Slicing a valley into transverse oscillators

(a) A particle in two dimensions has H = −∇² + V with V = x⁴/2 + x/2 + (2x² + 1/2)²y² (ħ²/2m = 1). E₀ is its lowest energy. Bound E₀ from below by solving for y at fixed x, and from above by a trial state.
(b) As in (a), with V = 3x⁴ + x/2 + (2x² + 1/2)²y².

Bounds are rounded outwards (lower ones down, upper ones up). Gaps and percentages come from the rounded numbers as printed.

(a) At fixed x the y oscillator has energy at least 2x² + 1/2. So E₀ is at least the lowest level of a particle on the line, for which now V = x⁴/2 + 2x² + x/2 + 1/2. For real W(x), integrating ‖ψ′ + Wψ‖² by parts gives H = A†A + U, with A = d/dx + W and U = V + W′ − W². As A†A ≥ 0, E₀ ≥ inf U, and a number lies under U if the difference can be written with no negative term.

With W = ax, U = x⁴/2 + (2 − a²)x² + x/2 + a + 1/2, and inf U is largest near a = 1.39. For W = 3x/2,
  W′ = 3/2 and W² = 9x²/4
  U = x⁴/2 − x²/4 + x/2 + 2
  U − 13/8 = x⁴/2 − x²/4 + x/2 + 3/8 = (1/2)(x² − 1/2)² + (1/4)(x + 1)² ≥ 0
so E₀ ≥ 13/8 > 1.62.

With W = bx + a, U = x⁴/2 + (2 − b²)x² + (1/2 − 2ab)x − a² + b + 1/2, and inf U is largest near a = 0.163 and b = 1.53. For W = 3x/2 + 1/6,
  W′ = 3/2 and W² = 9x²/4 + x/2 + 1/36
  U = x⁴/2 − x²/4 + 71/36
  U − 31/16 = x⁴/2 − x²/4 + 5/144 = (1/2)(x² − 1/4)² + 1/288 ≥ 0
so E₀ ≥ 31/16 > 1.93.

Upper bound, in the plane. Under ψ², let x and y be independent Gaussians with variances α and β, and means x₀ and 0. The Gaussian has ⟨H⟩ = 1/(4α) + 1/(4β) + x₀⁴/2 + 3x₀²α + 3α²/2 + x₀/2 + β(4x₀⁴ + 24x₀²α + 2x₀² + 12α² + 2α + 1/4), and α = 1/4, β = 1/2 and x₀ = −1/20 give E₀ ≤ 1 + 1/2 + 22601/320000 + 60801/80000 < 2.34.

So 1.93 ≤ E₀ ≤ 2.34, a gap of 17% of the zero-point energy (2.40). Numerically (uncertified) E₀ ≈ 2.161. On the same scale the lower bounds 1.62 and 1.93 miss it by 23% and 9.6%, and the upper by 7.5%. The problem on the line has its level near 2.043, so slicing causes 51% of the best lower bound's miss.

(b) At fixed x the y oscillator has energy at least 2x² + 1/2. So E₀ is at least the lowest level of a particle on the line, for which now V = 3x⁴ + 2x² + x/2 + 1/2.

With W = ax, U = 3x⁴ + (2 − a²)x² + x/2 + a + 1/2, and inf U is largest near a = 1.79. For W = 2x,
  W′ = 2 and W² = 4x²
  U = 3x⁴ − 2x² + x/2 + 5/2
  U − 93/50 = 3x⁴ − 2x² + x/2 + 16/25 = 3(x² − 2/5)² + (2/5)(x + 5/8)² + 3/800 ≥ 0
so E₀ ≥ 93/50 = 1.86.

With W = bx + a, U = 3x⁴ + (2 − b²)x² + (1/2 − 2ab)x − a² + b + 1/2, and inf U is largest near a = 0.132 and b = 1.90. For W = 2x + 1/8,
  W′ = 2 and W² = 4x² + x/2 + 1/64
  U = 3x⁴ − 2x² + 159/64
  U − 17/8 = 3x⁴ − 2x² + 23/64 = 3(x² − 1/3)² + 5/192 ≥ 0
so E₀ ≥ 17/8 > 2.12.

Upper bound, in the plane. The Gaussian has ⟨H⟩ = 1/(4α) + 1/(4β) + 3x₀⁴ + 18x₀²α + 9α² + x₀/2 + β(4x₀⁴ + 24x₀²α + 2x₀² + 12α² + 2α + 1/4), and α = 1/5, β = 2/5 and x₀ = −1/25 give E₀ ≤ 5/4 + 5/8 + 270131/781250 + 1782641/3906250 < 2.68.

So 2.12 ≤ E₀ ≤ 2.68, a gap of 21% of the zero-point energy (2.70). Numerically (uncertified) E₀ ≈ 2.572. On the same scale the lower bounds 1.86 and 2.12 miss it by 26% and 17%, and the upper by 4.0%. The problem on the line has its level near 2.480, so slicing causes 20% of the best lower bound's miss.